Bounds on the lowest ²B₂ and ⁴B₂ levels of He₂H₃⁴⁺ (zigzag, R = 1.5 bohr)

Three electrons move in the continuum around fixed nuclei: H(1), He(1), H(2), He(2) and H(3) form a planar zigzag with bonds R and angles of 120°, where R = 1.5. In atomic units Ĥ = h₁ + h₂ + h₃ + 1/r₁₂ + 1/r₁₃ + 1/r₂₃, with h = −∇²/2 − 1/r_H(1) − 2/r_He(1) − 1/r_H(2) − 2/r_He(2) − 1/r_H(3). Energies omit the nuclear repulsion, 4·2/1.5 + 2·1/2.598 + 4/2.598 + 2·2/3.969 + 1/5.196 ≈ 8.843. The point group is C2v, with H(1) at (0, −2.60, −0.43), He(1) at (0, −1.30, 0.32) and H(2) at (0, 0, −0.43) and the others placed by symmetry. In each of the sectors ²B₂ (transforming like y) and ⁴B₂, the levels are E₀ ≤ E₁ ≤ …, with each multiplet counted once. Enclose E₀.

Bounds are rounded outwards (lower ones and ρ down, upper ones up). Percentage gaps come from the printed numbers.

The simplest bound unites the centres. With the hydrogen-like g_A = −∇²/2 − 7/r_A, h = (1/7)g_H(1) + (2/7)g_He(1) + (1/7)g_H(2) + (2/7)g_He(2) + (1/7)g_H(3), so dropping the repulsion and filling each g's shells gives at least −55.125 for doublets (1s² 2s) and −36.75 for quartets (1s 2s 2p). The states of h below −1.24 are counted by the eigenvalues above 1 of its Birman–Schwinger kernel. Expanding that in 1925 Sturmians, with a bound on the rest, shows that eigenvalue number 24 is at most 0.977, so there are only 23: 9×a₁ + 7×b₂ + 4×b₁ + 3×a₂. Gaussian orbitals |i⟩ approximate those, and 2×b₂ + a₁ + a₂ more allow for correlation. Bounds on their residuals prove h ≥ Σ eᵢ|i⟩⟨i| − 1.24(1 − P), where P projects on all 27. These are the main ones used below, with their radius about the centre of charge, their mean inverse distance from each kind of centre (which shows where they sit) and their e:

orbital | √⟨r²⟩ | ⟨1/r_H(1)⟩ | ⟨1/r_He(1)⟩ | ⟨1/r_H(2)⟩ | e
1a₁ | 1.40 | 0.44 | 1.12 | 0.85 | −4.516
1b₂ | 1.57 | 0.48 | 1.24 | 0.67 | −4.286
2a₁ | 1.54 | 0.46 | 0.76 | 1.23 | −3.129
3a₁ | 2.12 | 0.55 | 0.57 | 0.59 | −2.719
1b₁ | 1.8 | 0.37 | 0.56 | 0.65 | −2.562
2b₂ | 2.6 | 0.73 | 0.56 | 0.44 | −2.528
4a₁ | 2.5 | 0.41 | 0.60 | 0.46 | −2.210
1a₂ | 2.3 | 0.41 | 0.54 | 0.49 | −2.138
5a₁ | 2.6 | 0.47 | 0.46 | 0.60 | −1.875

Without repulsion a configuration has its bare energy, the sum of its e. Bazley's projection restores part of the repulsion: by Cauchy–Schwarz, 1/r₁₂ is at least the operator that is (Q r₁₂ Q)⁻¹ on a set Q of orbital pairs and 0 elsewhere. One use of it is to split Ĥ into pairs, as half the sum of hᵢ + hⱼ + 2/rᵢⱼ. Each term is then above −7.995 (³B₂) as a triplet and −8.024 (¹A₁) as a singlet. That gives (3/4)(−7.995 − 8.024) ≥ −12.015 for doublets, which have on average 3/2 pairs of each kind, and (3/2)(−7.995) ≥ −11.993 for quartets, whose three pairs are all triplets. With the three projected repulsions kept together, a state with an electron outside P is only known to lie above the other two electrons' bound plus that electron's −1.24. That is a ceiling on the bounds, at −8.459 − 1.24 = −9.699 for doublets and −8.391 − 1.24 = −9.631 for quartets. With all pairs in Q, the sectors with the lowest bounds are:

sector | lowest configuration | bare | configurations | E₀ ≥
²B₂ | (1a₁)² 1b₂ | −4.516 − 4.516 − 4.286 = −13.318 | 1748 | −11.501
²A₁ | 1a₁ (1b₂)² | −4.516 − 4.286 − 4.286 = −13.088 | 1748 | −11.269
²B₁ | (1a₁)² 1b₁ | −4.516 − 4.516 − 2.562 = −11.594 | 1528 | −10.049
²A₂ | 1a₁ 1b₂ 1b₁ | −4.516 − 4.286 − 2.562 = −11.364 | 1528 | −9.944
⁴B₂ | 1a₁ 1b₂ 2a₁ | −4.516 − 4.286 − 3.129 = −11.931 | 757 | −10.468
⁴A₁ | 1a₁ 1b₂ 2b₂ | −4.516 − 4.286 − 2.528 = −11.330 | 744 | −10.086
⁴A₂ | 1a₁ 1b₂ 1b₁ | −4.516 − 4.286 − 2.562 = −11.364 | 712 | −9.998
⁴B₁ | 1a₁ 1b₂ 1a₂ | −4.516 − 4.286 − 2.138 = −10.940 | 712 | −9.670

The next bare energies in ²B₂ are 1a₁ 1b₂ 2a₁ at −11.931, (1a₁)² 2b₂ at −11.560 and 1a₁ 1b₂ 3a₁ at −11.521. The next bare energies in ⁴B₂ are 1a₁ 1b₂ 3a₁ at −11.521, 1a₁ 1b₂ 4a₁ at −11.012 and 1a₁ 1b₂ 5a₁ at −10.677. With Q limited to pairs of the lowest orbitals (41 s in all), the ceiling and the first two levels' bounds are:

orbitals | ²B₂ ceiling | E₀ ≥ | E₁ ≥ | ⁴B₂ ceiling | E₀ ≥ | E₁ ≥
2 | −9.721 | −11.612 | −11.544 | −9.654 | −11.544 | −11.134
3 | −9.713 | −11.579 | −11.122 | −9.642 | −11.122 | −10.613
4 | −9.708 | −11.572 | −10.997 | −9.639 | −10.610 | −10.556
6 | −9.707 | −11.560 | −10.609 | −9.637 | −10.608 | −10.539
9 | −9.705 | −11.537 | −10.360 | −9.636 | −10.507 | −10.272
13 | −9.702 | −11.528 | −10.340 | −9.634 | −10.495 | −10.214
23 | −9.700 | −11.517 | −10.326 | −9.632 | −10.483 | −10.201
25 | −9.699 | −11.507 | −10.304 | −9.632 | −10.470 | −10.198
27 | −9.699 | −11.501 | −10.301 | −9.631 | −10.468 | −10.196

For a normalized ψ of K symmetrized correlated Gaussians, λ = ⟨Ĥ⟩ is an upper bound and r = (Ĥ − λ)ψ is the residual. If λ < ρ ≤ E₁, then (Ĥ − E₀)(Ĥ − ρ) ≥ 0, which gives Temple's E₀ ≥ λ − ‖r‖²/(ρ − λ). Even with half its kinetic energy, h is certified to stay above −7.7. So with T the electrons' kinetic energy and any s > 0, Ĥ + c ≥ (T + s)/2 for c = 23.1 + s/2. Dividing the product by Ĥ + c discounts the residual's short wavelengths, and gives the weighted bound E₀ ≥ λ − μ(ρ + c)/(ρ − λ) for a certified μ ≥ 2⟨r|(T + s)⁻¹|r⟩. Both norms are rounded up far enough to cover the rounding of λ.

²B₂ has ρ = −10.301, s = 5 and c = 25.6:

K | λ | ‖r‖² | μ | Temple's bound | weighted bound | seconds
2 | −10.992 | 11.5 | 0.488 | −27.7 | −21.797 | 0.2
4 | −11.226 | 10.7 | 0.251 | −22.8 | −15.378 | 0.5
8 | −11.317 | 7.55 | 0.114 | −18.75 | −13.034 | 1.1
16 | −11.362 | 5.53 | 0.0506 | −16.58 | −12.092 | 3.3
32 | −11.383 | 3.23 | 0.0199 | −14.37 | −11.665 | 9.1
64 | −11.3913 | 2.01 | 0.00707 | −13.24 | −11.4906 | 33
128 | −11.3939 | 1.23 | 0.00192 | −12.52 | −11.4208 | 130

In the last row ρ − λ = 1.0929, so the weighted bound subtracts 0.00192·15.299/1.0929 ≤ 0.0269.

⁴B₂ has ρ = −10.196, s = 5 and c = 25.6:

K | λ | ‖r‖² | μ | Temple's bound | weighted bound | seconds
2 | −10.161 | 10.1 | 0.283 | no bound | no bound | 0.2
4 | −10.261 | 6.87 | 0.139 | −116.0 | −43.202 | 0.5
8 | −10.352 | 6.41 | 0.104 | −51.5 | −20.622 | 1.2
16 | −10.393 | 4.21 | 0.0437 | −31.8 | −13.811 | 3.2
32 | −10.414 | 2.97 | 0.0172 | −24.1 | −11.630 | 11
64 | −10.421 | 1.65 | 0.00589 | −17.76 | −10.825 | 36
128 | −10.424 | 0.940 | 0.00157 | −14.55 | −10.531 | 140

In the last row ρ − λ = 0.228, so the weighted bound subtracts 0.00157·15.404/0.228 ≤ 0.107.

Here are the lower bounds together. In brackets is each one's gap to the best upper bound, relative to the ionization energy (the ion's ground energy, from a separate trial function, less this level's upper bound: −8.442 + 11.393 = 2.951 for ²B₂) and the mean electron repulsion (1.438 for ⁴B₂).

method | ²B₂ | ⁴B₂
united centres | −55.125 (1482%) | −36.75 (1831%)
bare | −13.318 (65%) | −11.931 (105%)
pairs | −12.015 (21%) | −11.993 (109%)
Bazley, 27 orbitals | −11.501 (3.6%) | −10.468 (3.1%)
Temple | −12.52 (38%) | −14.55 (287%)
weighted | −11.4208 (0.91%) | −10.531 (7.4%)
E₀ ∈ | [−11.4208, −11.3939] | [−10.468, −10.424]

⁴B₂ − ²B₂ is in [0.9259, 0.9968], and the first row whose bound on ⁴B₂ proves that order is "Bazley, 27 orbitals". Adding at least 8.843 for the centres puts ²B₂ above −2.578, at least 2.269 above separated ground-state He + He⁺ + H⁺ + H⁺ + H⁺ (at most −(2 − 5/16)² − 2 ≤ −4.847, by a screened 1s² trial function). Adding at least 8.843 for the centres puts ⁴B₂ above −1.625, at least 2.875 above separated ground-state He⁺ + He⁺ + H + H⁺ + H⁺ (−2 − 2 − 1/2 = −4.5). The lowest doublet is ²B₂, as the same methods give ²A₁ ≥ −11.269, ²B₁ ≥ −10.049 and ²A₂ ≥ −9.944. The lowest quartet is ⁴B₂, as the same methods give ⁴A₁ ≥ −10.086, ⁴A₂ ≥ −9.998 and ⁴B₁ ≥ −9.670. The last trial functions have these means, which are not bounds (Σ runs over the electrons or their pairs, and equivalent centres are averaged):

state | kinetic energy | r₁₂ | Σ1/rᵢⱼ | Σ1/r_H(1) | Σ1/r_He(1) | Σ1/r_H(2)
²B₂ | 4.970 | 2.24 | 1.778 | 1.401 | 3.260 | 2.301
⁴B₂ | 5.477 | 2.45 | 1.438 | 1.439 | 2.976 | 2.559